Handy–Bessis bounds for the potential 0.25/r⁶ − 6/r (five dimensions, ℓ = 0)

A particle in five dimensions has H = ½p² + V(r), with V = 0.25/r⁶ − 6/r and ħ = m = 1. Its angular momentum is ℓ = 0. The continuous spectrum starts at 0. Bound the lowest level of this sector, E₀.

Bounds, including derived ones, are rounded outwards (lower ones down, upper ones up). Widths and widening factors come from the printed numbers.

The reduced radial function u obeys −0.5u″ + Uu = Eu, with U = 0.25r⁻⁶ + r⁻² − 6r⁻¹, and vanishes at the origin faster than any power. The lowest state has no node, so μₜ = ∫rᵗu dr are the moments of a positive measure. For a test function h, (H − E)h = R with
  R = −0.5h″ + (−6r⁻¹ + r⁻² + 0.25r⁻⁶ − E)h.
At E = E₀, ∫Ru dr = 0. Taking h = rᵗ for any integer t gives
  −Eμₜ − 6μₜ₋₁ − 0.5(t + 1)(t − 2)μₜ₋₂ + 0.25μₜ₋₆ = 0
With μ₀ = 1, in terms of E, μ₁, μ₋₁, μ₋₂, μ₋₃ and μ₋₄,
  μ₋₆ = 4E + 24μ₋₁ − 4μ₋₂
  μ₋₇ = 4Eμ₋₁ + 24μ₋₂
  μ₋₅ = 24 + 4Eμ₁ − 4μ₋₁
  μ₋₈ = 4Eμ₋₂ + 24μ₋₃ + 8μ₋₄

Their Hankel matrix must be positive, also when weighted by r. Where that fails, some h has R > 0, which the integral above forbids at E₀. At E = −3.2,
  h = r⁵ − 16r⁴ + 100r³ − 290r² + 386r − 176.8 + 27r⁻¹
  h″ = 20r³ − 192r² + 600r − 580 + 54r⁻³
  R = 3.2r⁵ − 57.2r⁴ + 407r³ − 1448r² + 2775.2r − 2881.76 + 1533.45r⁻¹ − 342.8r⁻² + 25r⁻³ − 72.5r⁻⁴ + 96.5r⁻⁵ − 44.2r⁻⁶ + 6.75r⁻⁷
R is positive for r > 0, with minimum 0.36 at r ≈ 1.06. As h > 0 too, the local energy E + R/h exceeds E, and E₀ > −3.2 (Barta).
At E = −2.76,
  h = r⁶ − 20r⁵ + 168r⁴ − 750r³ + 1870r² − 2477r + 1502.5 − 422r⁻¹ + 46r⁻²
  h″ = 30r⁴ − 400r³ + 2016r² − 4500r + 3740 − 844r⁻³ + 276r⁻⁴
  R = 2.76r⁶ − 61.2r⁵ + 569.68r⁴ − 2898r³ + 8821.2r² − 16556.52r + 19009.15 − 12661.72r⁻¹ + 4203.46r⁻² − 463.5r⁻³ + 375.5r⁻⁴ − 619.25r⁻⁵ + 375.625r⁻⁶ − 105.5r⁻⁷ + 11.5r⁻⁸
R is positive for r > 0, with minimum 0.53 at r ≈ 0.809. Here h changes sign at r ≈ 0.395 and 3.19. Kept only where h < 0, so that hR < 0, the test function is a trial state of energy below E, so E₀ < −2.76.
The table has the best bounds found as more moments are used, each with an exactly checked h. Diagonalization guides the search for E. The interval's width is relative to the first excitation energy in this sector, E₁ − E₀ ≈ 1.43.

moments | matrix size | E₀ | width | seconds
r⁻⁴ to r² | 4 | ≥ −6.61 | — | 0.02
r⁻⁵ to r³ | 5 | ≥ −4.14 | — | 0.02
r⁻⁶ to r⁴ | 6 | ≥ −4.14 | — | 0.02
r⁻⁷ to r⁵ | 7 | [−3.08, −1.36] | 1.2 | 0.04
r⁻⁸ to r⁶ | 8 | [−3.08, −2.79] | 0.20 | 0.04
r⁻⁹ to r⁷ | 9 | [−2.882, −2.79] | 0.064 | 0.04
r⁻¹¹ to r⁹ | 11 | [−2.8687, −2.858] | 0.0075 | 0.07
r⁻¹³ to r¹¹ | 13 | [−2.8657, −2.8633] | 0.0017 | 0.1
r⁻¹⁵ to r¹³ | 15 | [−2.86491, −2.86459] | 2.2×10⁻⁴ | 0.2
r⁻¹⁷ to r¹⁵ | 17 | [−2.864802, −2.864760] | 2.9×10⁻⁵ | 0.3
r⁻²¹ to r¹⁹ | 21 | [−2.86477928, −2.86477851] | 5.4×10⁻⁷ | 0.5

With moments from r⁻⁹ to r⁷: leaving out the matrix weighted by r widens the interval to [−3.23, −2.79], by a factor of 4.8.

Let E* be the lowest level for ℓ = 1. With test functions h,
  R = −0.5h″ + (−6r⁻¹ + 3r⁻² + 0.25r⁻⁶ − E)h
  −Eμₜ − 6μₜ₋₁ − 0.5(t + 2)(t − 3)μₜ₋₂ + 0.25μₜ₋₆ = 0
  μ₋₆ = 4E + 24μ₋₁ − 12μ₋₂
  μ₋₇ = 4Eμ₋₁ + 24μ₋₂ − 8μ₋₃
  μ₋₅ = 24 + 4Eμ₁ − 12μ₋₁
At E = −2.05,
  h = r⁵ − 30r⁴ + 340r³ − 1600r² + 3170r − 1840 + 360r⁻¹
  h″ = 20r³ − 360r² + 2040r − 3200 + 720r⁻³
  R = 2.05r⁵ − 67.5r⁴ + 870r³ − 5230r² + 16098.5r − 25992 + 21288.25r⁻¹ − 7687.5r⁻² + 805r⁻³ − 400r⁻⁴ + 792.5r⁻⁵ − 460r⁻⁶ + 90r⁻⁷
R is positive for r > 0, with minimum 1.3 at r ≈ 1.44. Also h > 0, so E* > −2.05.
At E = −0.8,
  h = r⁵ − 30r⁴ + 300r³ − 960r² − 200r + 500 + 100r⁻¹
  h″ = 20r³ − 360r² + 1800r − 1920 + 200r⁻³
  R = 0.8r⁵ − 30r⁴ + 413r³ − 2478r² + 5600r − 320 − 3519.75r⁻¹ + 892.5r⁻² + 275r⁻³ − 240r⁻⁴ − 50r⁻⁵ + 125r⁻⁶ + 25r⁻⁷
R is positive for r > 0, with minimum 16 at r ≈ 6.51. Here h changes sign at r ≈ 0.794 and 7.19, so E* < −0.8.
Moments from r⁻²¹ to r¹⁹ put E* in [−1.85594541, −1.85594480], and E* − E₀ in [1.00883310, 1.00883448].